Spin conditions in density-matrix bounds: H₂AlNH with Al–H at 2.3 Å, (7e, 7o)

The model geometry is planar C2v, with these bond lengths in Å: Al–N 1.75; N–H1 1.01; Al–H2, Al–H3 1.59. Angles: Al–N–H1 180°, H2–Al–N 117°. From there Al–H2 and Al–H3 are set to 2.3 Å, the pieces moving rigidly. H is the Coulomb Hamiltonian of 7 electrons in the 7 natural orbitals of a ²B₂ CASSCF/def2-SVP solution, with 8 inner orbitals (6 a₁, 1 b₁, 1 b₂) kept full. This finite model is defined by its integrals in double precision, and its lower bounds say nothing about the continuum.

Orbitals (C2v labels; main atomic weights; outer means beyond the valence shells):
1 (b₁): π(Al–N); N 2p 86%, Al 3p 12%
2 (a₁): σ(Al–H); H2/H3 1s 45%, Al 3s 39%
3 (b₂): σ(Al–H); H2/H3 1s 61%, Al 3p 36%
4 (b₂): N 2p
5 (a₁): σ*(Al–H); H2/H3 1s 54%, Al 3s 37%
6 (b₂): σ*(Al–H); Al 3p 60%, H2/H3 1s 33%
7 (b₁): partly outer N p

The determinant Φ with occupations |2221000⟩ and unpaired spins up lies at −297.8107 hartree. E is H's lowest doublet eigenvalue, in millihartree (mEh) from there, and −E will be called the correlation energy. How much does each way of imposing the spin tighten the lower bound, and can the bounds order the doublet and the quartet of this H?

Energy bounds are rounded outwards (lower ones down, upper ones up). The gaps and percentages that follow come from the printed numbers.

⟨H⟩ is linear in the one- and two-electron density matrices (the moments), so its minimum under conditions that every state obeys is a lower bound, here certified in interval arithmetic. The minimizing moments are called the optimum. With annihilators a, occupations n = a†a and their total N, ⟨B†B⟩ ≥ 0 for any linear combination B of monomials aa (D), a†a† (Q) or a†a (G). For aaa (T1) or a†aa (T2), the three-electron terms cancel in ⟨B†B + BB†⟩ ≥ 0. T2′ is ⟨B†B + CC†⟩ ≥ 0, where C is of type a†aa and B adds single annihilators to it.

Full CI (208 ²B₂ functions) gives a state Ψ with the leading weights |2221000⟩ 0.880, |2111110⟩ 0.036, |2201200⟩ 0.035, |2021200⟩ 0.013, |0221002⟩ 0.0096, |2201020⟩ 0.0042 and occupations 1.975, 1.919, 1.868, 1.002, 0.151, 0.060, 0.025. Ψ proves E ≤ −81.566 and is numerically exact, so a lower bound's gap to that is its own slack. The lowest quartet (⁴A₁, led by |2211100⟩ 0.846, |2121010⟩ 0.069) is at most 41.937 and the lowest sextet (⁶B₂, led by |2111110⟩ 0.986, |0111112⟩ 0.011) is at most 302.2.

With only ⟨X(N − 7)⟩ = 0, for X = 1 or a†a, every spin is admitted. ⟨X(S_z − 1/2)⟩ = 0 admits every S ≥ 1/2. ⟨S²⟩ = 3/4 can also be put on spin-averaged moments. One can also fix ⟨S²⟩ together with any S_z of the doublet. In the top component, S_z = 1/2, which is Ψ's and has 4 ↑ and 3 ↓ electrons, ⟨S₋S₊⟩ = 3/4 − 1/2×3/2 = 0, so ⟨XS₊⟩ = 0 as well.

Lower bounds on E, with gaps over the correlation energy (– was not run):
imposed | moments | DQG | DQG+T1 | DQG+T1+T2′ | seconds | ⟨S²⟩ at DQG
no spin | 209 | −90.67 (11%) | −85.55 (4.9%) | −81.977 (0.50%) | 0.2/0.4/1.3 | 0.61
S², averaged | 209 | −90.33 (11%) | −85.40 (4.7%) | −81.977 (0.50%) | 0.2/0.3/1.2 | 0.75
S_z = 1/2 alone | 503 | −86.42 (6.0%) | −83.148 (1.9%) | – | 0.5/1.1 | 0.77
S², S_z = 1/2, S₊ | 503 | −85.98 (5.4%) | −83.014 (1.8%) | −81.663 (0.12%) | 0.5/1.1/5.4 | 0.75

The top component closes 50% of the averaged DQG gap.

With S_z = 1/2 alone, the DQG optimum breaks ⟨XS₊⟩ = 0 for X = a†₄↓a₄↑.
term of XS₊ | Ψ | that optimum
a†₁↑a†₄↓a₄↑a₁↓ | 0.000 | 0.002
a†₂↑a†₄↓a₄↑a₂↓ | −0.001 | 0.002
a†₃↑a†₄↓a₄↑a₃↓ | 0.000 | −0.003
n₄↓ − n₄↑n₄↓ | 0.003 | 0.012
a†₄↓a†₅↑a₅↓a₄↑ | 0.001 | 0.004
a†₄↓a†₆↑a₆↓a₄↑ | −0.002 | −0.004
a†₄↓a†₇↑a₇↓a₄↑ | 0.000 | 0.000
sum | 0.001 (0 before rounding) | 0.013

Even in the top component, the DQG optimum violates T1, for example on orbitals 2, 3 [σ(Al–H)], 4 [N 2p] and 5, 6 [σ*(Al–H)]. Take B₁ = a₆↓a₄↓a₃↓ and B₂ = a₆↓a₅↓a₂↓ (braces are anticommutators).
rounded mean of | Ψ | DQG
{B₁†, B₁} = n₃↓n₄↓n₆↓ + (1−n₃↓)(1−n₄↓)(1−n₆↓) = 1 − n₃↓ − n₄↓ − n₆↓ + n₃↓n₄↓ + n₃↓n₆↓ + n₄↓n₆↓ | 0.0454 | 0.0399
{B₂†, B₂} = n₂↓n₅↓n₆↓ + (1−n₂↓)(1−n₅↓)(1−n₆↓) | 0.0031 | 0.0000
{B₁†, B₂} = [n₆↓ + (1−n₆↓)]a†₃↓a†₄↓a₅↓a₂↓ = a†₃↓a†₄↓a₅↓a₂↓ | 0.0112 | 0.0142
In the last column B₂ has a mean square of about zero, which by Cauchy–Schwarz leaves no room for such a cross term. For B = B₁ − 2B₂, ⟨B†B + BB†⟩ = 0.0399 + 4×0.0000 − 4×0.0142 = −0.0169, against 0.0130 in Ψ. Alone, this 2×2 block gives E ≥ −85.91, closing 1.6% of the gap.

There too, the DQG optimum violates T2, for example on orbitals 1 [π(Al–N)], 2, 3 [σ(Al–H)] and 5, 6 [σ*(Al–H)]. Take B₁ = a†₁↓a₆↑a₃↓ and B₂ = a†₁↓a₅↑a₂↓.
rounded mean of | Ψ | DQG
{B₁†, B₁} = (1−n₁↓)n₃↓n₆↑ + n₁↓(1−n₃↓)(1−n₆↑) = n₁↓ − n₁↓n₃↓ − n₁↓n₆↑ + n₃↓n₆↑ | 0.0534 | 0.0558
{B₂†, B₂} = (1−n₁↓)n₂↓n₅↑ + n₁↓(1−n₂↓)(1−n₅↑) | 0.0150 | 0.0074
{B₁†, B₂} = [(1−n₁↓) + n₁↓]a†₃↓a†₆↑a₅↑a₂↓ = a†₃↓a†₆↑a₅↑a₂↓ | 0.0266 | 0.0257
In the last column the cross term's size exceeds the Cauchy–Schwarz limit √(0.0558×0.0074) = 0.0203. For B = B₁ − 2B₂, ⟨B†B + BB†⟩ = 0.0558 + 4×0.0074 − 4×0.0257 = −0.0174, against 0.0070 in Ψ. Alone, this 2×2 block gains next to nothing.

With averaged moments, the DQG optimum violates T1, for example on orbitals 3 [σ(Al–H)], 4 [N 2p] and 5 [σ*(Al–H)]. Take B₁ = a₅↑a₄↓a₃↑ and B₂ = a₅↓a₄↑a₃↑.
rounded mean of | averaged Ψ | DQG
{B₁†, B₁} = n₃↑n₄↓n₅↑ + (1−n₃↑)(1−n₄↓)(1−n₅↑) = 1 − n₃↑ − n₄↓ − n₅↑ + n₃↑n₄↓ + n₃↑n₅↑ + n₄↓n₅↑ | 0.021 | 0.018
{B₂†, B₂} = n₃↑n₄↑n₅↓ + (1−n₃↑)(1−n₄↑)(1−n₅↓) | 0.018 | 0.003
{B₁†, B₂} = [n₃↑ + (1−n₃↑)]a†₄↓a†₅↑a₅↓a₄↑ = a†₄↓a†₅↑a₅↓a₄↑ | 0.001 | 0.018
In the last column the cross term's size exceeds the Cauchy–Schwarz limit √(0.018×0.003) = 0.007. For B = B₁ − B₂, ⟨B†B + BB†⟩ = 0.018 + 0.003 − 2×0.018 = −0.015, against 0.037 in the averaged Ψ.

The quartet is bounded with averaged moments and ⟨S²⟩ = 15/4. With the top component's bounds and the two trial energies, that encloses its height above the doublet.
conditions | quartet ≥ | at least | at most
DQG | 19.2 | 19.2 − (−81.566) = 100.766 | 41.937 − (−85.98) = 127.917
DQG+T1 | 33.51 | 33.51 − (−81.566) = 115.076 | 41.937 − (−83.014) = 124.951
DQG+T1+T2′ | 38.65 | 38.65 − (−81.566) = 120.216 | 41.937 − (−81.663) = 123.600
DQG proves that the doublet is the lower of the two in these orbitals, and the last rung pins the splitting to a width of 3.384, or 2.7% of the trial energies' difference.